Two strictly correlated electrons in a double dot

In continuous three-dimensional space, the density ρ is a sum of normalized Gaussians ∝ exp(−a|r − R|²) with centres R on the z axis: weight 1.1 with a = 1 at z = 0 and weight 0.9 with a = 2 at z = 3. At distance d the two electrons repel with 1/d. V is the least mean repulsion of any plan, a joint distribution of their positions with density ρ.

Bounds on V are rounded outwards (lower ones down, upper ones up). Percentages come from the printed numbers.

Let s be the distance from the z axis. Each electron has ⟨z⟩ = 1.35, a variance of 2.615 in z, and ⟨s²⟩ = 0.7750. The mean d² is at most 4(2.615 + 0.7750), which would need a fixed centre of mass. As 1/d is falling and convex in d², V ≥ 0.2715, which misses by 5.8% of V (in percentages, the best upper bound below stands for V). Independent electrons would repel by 0.635 (uncertified).

Putting them on opposite sides of the axis keeps ρ and maximizes d² = (z − z′)² + (s + s′)², which leaves a transport problem in the half-plane of (z, s). On a mesh, a plan that pairs cells gives an upper bound. A bilinear Kantorovich potential with u(r) + u(r′) ≤ 1/d everywhere gives V ≥ ∫ρu. Both allow for the curvature of 1/d, at most 2/d³, inside the cells, and for the density beyond the mesh.
cells | V ≥ | V ≤ | gap/V | time
18×6 | 0.2644 | 0.2910 | 9.2% | 0.1 s
30×10 | 0.2832 | 0.2892 | 2.1% | 0.3 s
48×16 | 0.28674 | 0.28848 | 0.60% | 2 s
72×24 | 0.28758 | 0.28825 | 0.23% | 14 s
108×36 | 0.287864 | 0.288145 | 0.098% | 150 s

Moving the dots, with their shapes fixed (72×24 cells):
centres | V ≥ | V ≤
0, 0.75 | 0.4819 | 0.4837
0, 1.5 | 0.4143 | 0.4158
0, 4.5 | 0.2141 | 0.2147

The rest is uncertified, from the finest mesh. For an electron at a given z, the table has the density per unit length, the mean number to its left, its partner's mean position and distance, u on and off the axis, and half the Hartree potential on the axis, which an independent partner would give. Only the potentials' slopes are comparable.
z | per length | number to the left | partner's z | distance | u, s = 0 | u, s = 0.8 | ½v_H
−1 | 0.23 | 0.09 | 2.4 | 3.7 | 0.108 | 0.098 | 0.58
−0.5 | 0.48 | 0.26 | 2.7 | 3.6 | 0.145 | 0.134 | 0.70
0 | 0.62 | 0.55 | 3.0 | 3.4 | 0.185 | 0.171 | 0.77
0.5 | 0.48 | 0.84 | 3.1 | 3.3 | 0.227 | 0.208 | 0.75
1 | 0.23 | 1.01 | 1.8 | 3.3 | 0.269 | 0.240 | 0.69
1.5 | 0.07 | 1.08 | −0.6 | 3.3 | 0.248 | 0.216 | 0.65
2 | 0.11 | 1.12 | −0.8 | 3.6 | 0.211 | 0.187 | 0.70
2.5 | 0.44 | 1.24 | −0.6 | 3.6 | 0.177 | 0.157 | 0.83
3 | 0.72 | 1.55 | −0.2 | 3.5 | 0.140 | 0.123 | 0.90
3.5 | 0.44 | 1.86 | 0.3 | 3.4 | 0.101 | 0.086 | 0.77

The plan has a correlation coefficient of −0.76 along the axis and −0.87 across it. Its mean d² is 12.1234, against the limit of 13.6, and d has mean 3.47840 and spread 0.16. With 1.08 electrons below z = 1.5, both lie on one side of it with probability 0.08; the least possible is 0.08, and independence gives 0.50.